The anatomy of a DQG certificate for difluoramine (NHF₂), (16e, 11o)

The model geometry is Cs, with these bond lengths in Å: each N–F 1.37; N–H 1.03. Angles: F1–N–F2 104°, H–N–F1 101°. H is the Coulomb Hamiltonian of 16 electrons in the 11 natural orbitals of a ¹A′ CASSCF/STO-3G solution, with 5 inner orbitals (3 a′, 2 a″) kept full. This finite model is defined by its integrals in double precision, and its lower bounds say nothing about the continuum.

Orbitals (Cs labels; main atomic weights):
1 (a′): π(N–F); F 2p 89%
2 (a″): nonbonding; F 2p 100%
3 (a′): nonbonding; F 2p 85%
4 (a″): nonbonding; F 2p 97%
5 (a′): σ(N–F, N–H); N 2s 57%, F 2p 27%
6 (a′): σ(N–H); N 2p 60%, H 1s 36%
7 (a′): σ(N–F); F 2p 51%, N 2p 45%
8 (a″): σ(N–F); F 2p 64%, N 2p 36%
9 (a′): σ*(N–F); F 2p 43%, N 2p 39%
10 (a″): σ*(N–F); N 2p 58%, F 2p 37%
11 (a′): σ*(N–H); H 1s 56%, N 2p 31%

The determinant Φ with occupations |22222222000⟩ lies at −250.3013 hartree. E is H's lowest singlet eigenvalue, in millihartree (mEh) from there, and −E will be called the correlation energy. Which spin and symmetry blocks of the D, Q and G conditions carry the lower bound, and which squares hold its slack?

Energy bounds are rounded outwards (lower ones down, upper ones up). The gaps and percentages that follow come from the printed numbers, except the channels' shares in Φ and Ψ, which are rounded to add up to 100%.

⟨H⟩ is linear in the one- and two-electron density matrices (the moments), so its minimum under conditions that every state obeys is a lower bound, here certified in interval arithmetic. The minimizing moments are called the optimum. With annihilators a, occupations n = a†a and their total N, ⟨B†B⟩ ≥ 0 for any linear combination B of monomials aa (D), a†a† (Q) or a†a (G). The moments are spin-invariant, and obey the sum rules ⟨X(N − 16)⟩ = ⟨XS_z⟩ = 0 for X = 1 or a†a. So the 16 electrons form 36 singlet and 84 triplet pairs, and the 6 holes 6 and 9. The singlet operators are P(p,q) = (a_p↑a_q↓ + a_q↑a_p↓)/√2, P(p,p) = a_p↑a_p↓ and C(p,q) = (a†_p↑a_q↑ + a†_p↓a_q↓)/√2, and the triplets are represented by R(p,q) = a_p↑a_q↑ and M(p,q) = a†_p↑a_q↓. Each condition thus splits into a singlet and a triplet channel, which are matrices with a row for each operator.

Full CI (4,595 ¹A′ functions) gives a state Ψ with the leading weights |22222222000⟩ 0.930, |22222211110⟩ 0.019, |22222022002⟩ 0.0085, |22222220020⟩ 0.0076, |22222202200⟩ 0.0069, |22222220200⟩ 0.0048 and occupations 1.999, 1.998, 1.996, 1.995, 1.992, 1.976, 1.952, 1.948, 0.059, 0.057, 0.028. Ψ proves E ≤ −115.62 and is numerically exact, so a lower bound's gap to that is its own slack. DQG gives E ≥ −129.22 in 9.2 s, a gap of 13.60 mEh, or 12% of the correlation energy.

The multipliers found write H − L = Σ w B†B, with L the bound and w ≥ 0 in mEh, up to the sum rules and the spin average. So in Φ the squares add up to −L = 129.22 mEh. These are the largest, with the leading terms of each normalized B (all such details are uncertified).
block | terms of B that annihilate Φ | its other terms | w | ⟨B†B⟩ in Φ | product
G singlet A′ | 0.54 C(8,10) + 0.53 C(7,9) − 0.26 C(6,11) + … | −0.21 C(6,6) + 0.13 C(4,4) + 0.12 C(10,8) + 0.11 C(9,7) − 0.10 C(5,5) + … | 1354 | 0.032 | 43.3
G singlet A″ | 0.53 C(8,9) + 0.45 C(7,10) + 0.24 C(9,10) + … | 0.09 C(9,8) + 0.07 C(10,7) − 0.03 C(9,4) + 0.03 C(10,3) + 0.02 C(10,5) + … | 1376 | 0.015 | 20.6
Q singlet A′ | 0.71 P†(5,5) − 0.41 P†(3,5) − 0.40 P†(1,5) + … | 0.08 P†(10,10) + 0.04 P†(11,11) + 0.04 P†(9,9) − 0.04 P†(9,11) | 884 | 0.011 | 9.72
G singlet A′ | 0.78 C(6,11) − 0.34 C(11,11) + 0.19 C(7,11) + … | −0.27 C(6,6) + 0.10 C(8,8) + 0.08 C(11,6) + 0.05 C(7,7) + … | 837 | 0.0085 | 7.11
That is 62% of the sum.

In Ψ they add up to the gap, and the bound would be exact if every B annihilated Ψ. These are the largest there.
block | terms of B that annihilate Φ | its other terms | w | ⟨B†B⟩ in Ψ | product
G singlet A″ | 0.53 C(8,9) + 0.45 C(7,10) + 0.24 C(9,10) + … | 0.09 C(9,8) + 0.07 C(10,7) − 0.03 C(9,4) + 0.03 C(10,3) + 0.02 C(10,5) + … | 1376 | 0.00060 | 0.826
Q singlet A′ | 0.71 P†(5,5) − 0.41 P†(3,5) − 0.40 P†(1,5) + … | 0.08 P†(10,10) + 0.04 P†(11,11) + 0.04 P†(9,9) − 0.04 P†(9,11) | 884 | 0.00088 | 0.778
Q triplet A″ | 0.72 R†(8,9) + 0.64 R†(7,10) + … | none above 0.01 | 869 | 0.00078 | 0.678
G singlet A′ | 0.78 C(6,11) − 0.34 C(11,11) + 0.19 C(7,11) + … | −0.27 C(6,6) + 0.10 C(8,8) + 0.08 C(11,6) + 0.05 C(7,7) + … | 837 | 0.00078 | 0.653
That is 22% of the sum.

Each channel's share of those two sums, over all its squares before rounding, and the bound without it:
channel | rows | in Φ | in Ψ | E ≥ without it | factor on the gap
D singlet | 66 | 5% | 3% | −131.22 | ×1.15
D triplet | 55 | < 1% | < 1% | −129.22 | ×1.00
Q singlet | 66 | 21% | 18% | −157.7 | ×3.09
Q triplet | 55 | 1% | 20% | −139.6 | ×1.76
G singlet | 121 | 58% | 45% | −367 | ×18.5
G triplet | 121 | 15% | 14% | −138.2 | ×1.66

Without the G singlet, the optimum violates G, for example on orbitals 7 [σ(N–F)] and 9, 10 [σ*(N–F)]. Take B₁ = a†₇↑a₁₀↑, B₂ = a†₉↑a₁₀↑ and B₃ = a†₁₀↓a₉↓.
rounded mean of | Ψ | optimum
B₁†B₁ = (1−n₇↑)n₁₀↑ = n₁₀↑ − n₇↑n₁₀↑ | 0.010 | 0.052
B₂†B₂ = (1−n₉↑)n₁₀↑ = n₁₀↑ − n₉↑n₁₀↑ | 0.026 | 0.035
B₃†B₃ = n₉↓(1−n₁₀↓) = n₉↓ − n₉↓n₁₀↓ | 0.027 | 0.031
B₁†B₂ = −n₁₀↑a†₉↑a₇↑ | 0.000 | −0.038
B₁†B₃ = a†₁₀↑a₇↑a†₁₀↓a₉↓ = a†₁₀↑a†₁₀↓a₉↓a₇↑ | 0.000 | −0.019
B₂†B₃ = a†₁₀↑a₉↑a†₁₀↓a₉↓ = a†₁₀↑a†₁₀↓a₉↓a₉↑ | 0.011 | −0.037
For B = B₁ + B₂ + B₃, the last column gives ⟨B†B⟩ = 0.052 + 0.035 + 0.031 − 2×0.038 − 2×0.019 − 2×0.037 = −0.070, against 0.085 in Ψ.

Without the Q singlet, the optimum violates Q, for example on orbitals 7 [σ(N–F)] and 9 [σ*(N–F)]. Take B₁ = a†₉↑a†₉↓ and B₂ = a†₇↑a†₇↓.
rounded mean of | Ψ | optimum
B₁†B₁ = (1−n₉↑)(1−n₉↓) = 1 − n₉↑ − n₉↓ + n₉↑n₉↓ | 0.957 | 0.935
B₂†B₂ = (1−n₇↑)(1−n₇↓) = 1 − n₇↑ − n₇↓ + n₇↑n₇↓ | 0.011 | −0.003
B₁†B₂ = a₉↓a₉↑a†₇↑a†₇↓ = a†₇↑a†₇↓a₉↓a₉↑ | −0.083 | −0.104
The last column's −0.003 for B₂ is already impossible, and the cross term makes it worse. For B = B₁ + 6B₂, ⟨B†B⟩ = 0.935 − 36×0.003 − 12×0.104 = −0.421, against 0.357 in Ψ.

Without the Q triplet, the optimum violates Q, for example on orbitals 7, 8 [σ(N–F)] and 9, 10 [σ*(N–F)]. Take B₁ = a†₇↑a†₉↑ and B₂ = a†₈↑a†₁₀↑.
rounded mean of | Ψ | optimum
B₁†B₁ = (1−n₇↑)(1−n₉↑) = 1 − n₇↑ − n₉↑ + n₇↑n₉↑ | 0.0095 | 0.0061
B₂†B₂ = (1−n₈↑)(1−n₁₀↑) = 1 − n₈↑ − n₁₀↑ + n₈↑n₁₀↑ | 0.0107 | 0.0042
B₁†B₂ = a₉↑a₇↑a†₈↑a†₁₀↑ = a†₈↑a†₁₀↑a₉↑a₇↑ | −0.0092 | −0.0090
In the last column the cross term's size exceeds the Cauchy–Schwarz limit √(0.0061×0.0042) = 0.0051. For B = B₁ + B₂, ⟨B†B⟩ = 0.0061 + 0.0042 − 2×0.0090 = −0.0077, against 0.0018 in Ψ.

Without the G triplet, the optimum violates G, for example on orbitals 7, 8 [σ(N–F)] and 9, 10 [σ*(N–F)]. Take B₁ = a†₉↑a₇↓, B₂ = a†₁₀↑a₈↓ and B₃ = a†₈↑a₁₀↓.
rounded mean of | Ψ | optimum
B₁†B₁ = n₇↓(1−n₉↑) = n₇↓ − n₇↓n₉↑ | 0.960 | 0.959
B₂†B₂ = n₈↓(1−n₁₀↑) = n₈↓ − n₈↓n₁₀↑ | 0.959 | 0.959
B₃†B₃ = (1−n₈↑)n₁₀↓ = n₁₀↓ − n₈↑n₁₀↓ | 0.014 | 0.020
B₁†B₂ = a†₇↓a₉↑a†₁₀↑a₈↓ = −a†₇↓a†₁₀↑a₉↑a₈↓ | 0.012 | 0.005
B₁†B₃ = a†₇↓a₉↑a†₈↑a₁₀↓ = a†₇↓a†₈↑a₁₀↓a₉↑ | 0.067 | 0.082
B₂†B₃ = a†₈↓a₁₀↑a†₈↑a₁₀↓ = −a†₈↑a†₈↓a₁₀↓a₁₀↑ | 0.088 | 0.130
For B = B₁ + B₂ − 8B₃, the last column gives ⟨B†B⟩ = 0.959 + 0.959 + 64×0.020 + 2×0.005 − 16×0.082 − 16×0.130 = −0.184, against 0.359 in Ψ.

Without the D singlet, the optimum violates D, for example on orbitals 6 [σ(N–H)], 9 [σ*(N–F)] and 11 [σ*(N–H)]. Take B₁ = a₆↓a₆↑, B₂ = a₉↓a₉↑ and B₃ = a₁₁↓a₁₁↑.
rounded mean of | Ψ | optimum
B₁†B₁ = n₆↑n₆↓ | 0.9855 | 0.9840
B₂†B₂ = n₉↑n₉↓ | 0.0158 | 0.0147
B₃†B₃ = n₁₁↑n₁₁↓ | 0.0110 | 0.0135
B₁†B₂ = a†₆↑a†₆↓a₉↓a₉↑ | −0.0139 | −0.0417
B₁†B₃ = a†₆↑a†₆↓a₁₁↓a₁₁↑ | −0.0941 | −0.1034
B₂†B₃ = a†₉↑a†₉↓a₁₁↓a₁₁↑ | 0.0024 | −0.0037
For B = B₁ + 4B₂ + 7B₃, the last column gives ⟨B†B⟩ = 0.9840 + 16×0.0147 + 49×0.0135 − 8×0.0417 − 14×0.1034 − 56×0.0037 = −0.1077, against 0.4831 in Ψ.

Dropping a single symmetry block of G gives these lower bounds, and factors on the gap.
symmetry | rows | singlet | triplet
A′ | 65 | −320 (×15.0) | −137.1 (×1.58)
A″ | 56 | −201.1 (×6.29) | −129.97 (×1.06)